The saturation field of the spin-½ Heisenberg dimerized J₁–J₂ chain

Each cell n ∈ ℤ has spins aₙ and bₙ of length ½ (ħ = 1), and

H = H₀ − h Sᶻ_total, with H₀ = Σₙ [aₙ·bₙ − 0.5 bₙ·aₙ₊₁ + 0.25 (aₙ·aₙ₊₁ + bₙ·bₙ₊₁)].

Bracket h_sat, the least h at which the polarized state is a ground state.

Upper bounds are rounded up, after adding a tiny safety margin.

The polarized state has ⟨H₀⟩ = 1/4 − 0.5 × 1/4 + 2 × 0.25 × 1/4 = 0.25 per cell. A magnon (one spin lowered by a step) of momentum k costs an eigenvalue of h + T, where the Hermitian matrix T has

T_aa = −0.5 + 0.25 cos k, T_bb = −0.5 + 0.25 cos k, T_ab = 0.5 − 0.25 e^(−ik).

With u = cos k, det(h + T) = h² + 0.5uh − h + 0.0625u² − 0.0625. This is h(h − 0.5) at k = 0 and h(h − 1.5) at k = π. Over all k, the largest root in h occurs at k = π. Below it a magnon lowers the energy, so h_sat ≥ h₁ = 1.5, where det(h + T) = 0.0625(u + 1)(u + 11).

For each spin let ν = ½ − Sᶻ and β = S⁺. Then, summing the quadratic form over sites, H = const + β†(h + T)β + V, with

V = Σₙ [ν(aₙ)ν(bₙ) − 0.5 ν(bₙ)ν(aₙ₊₁) + 0.25 [ν(aₙ)ν(aₙ₊₁) + ν(bₙ)ν(bₙ₊₁)]].

At h = 1.5, with |A|² = A†A, β†(h + T)β = Σₙ [(1/2) |a⁺ₙ + b⁺ₙ|² + (1/4) |b⁺ₙ − a⁺ₙ₊₁|² + (1/8) |a⁺ₙ + a⁺ₙ₊₁|² + (1/8) |b⁺ₙ + b⁺ₙ₊₁|²]. Magnons attract through ν(bₙ)ν(aₙ₊₁), so h₁ might not suffice.

From above, H is the sum of the translates of

K = (1/2) (a₁·b₁ + a₂·b₂) − (1/2) b₁·a₂ + (1/4) (a₁·a₂ + b₁·b₂) − h[(1/2) (aᶻ₁ + aᶻ₂ + bᶻ₁ + bᶻ₂)],

whose polarized state lies below all its states with 1, 2, 3 and 4 magnons beyond h ≈ 1.50000, 1.161, 0.500 and 0.000, so h_sat ≤ 1.50001.

So 1.5 ≤ h_sat ≤ 1.50001, which is within 0.00001 of h₁.

With coupling g on aₙ·aₙ₊₁ + bₙ·bₙ₊₁, the cluster a₁…b₃ confirms each h₁ as h_sat to 0.00001:

g | h₁ | reached at
0.125 | 1.25 | k = π
0.375 | 1.75 | k = π
0.5 | 2 | k = π
0.75 | 2.5 | k = π
1 | 3 | k = π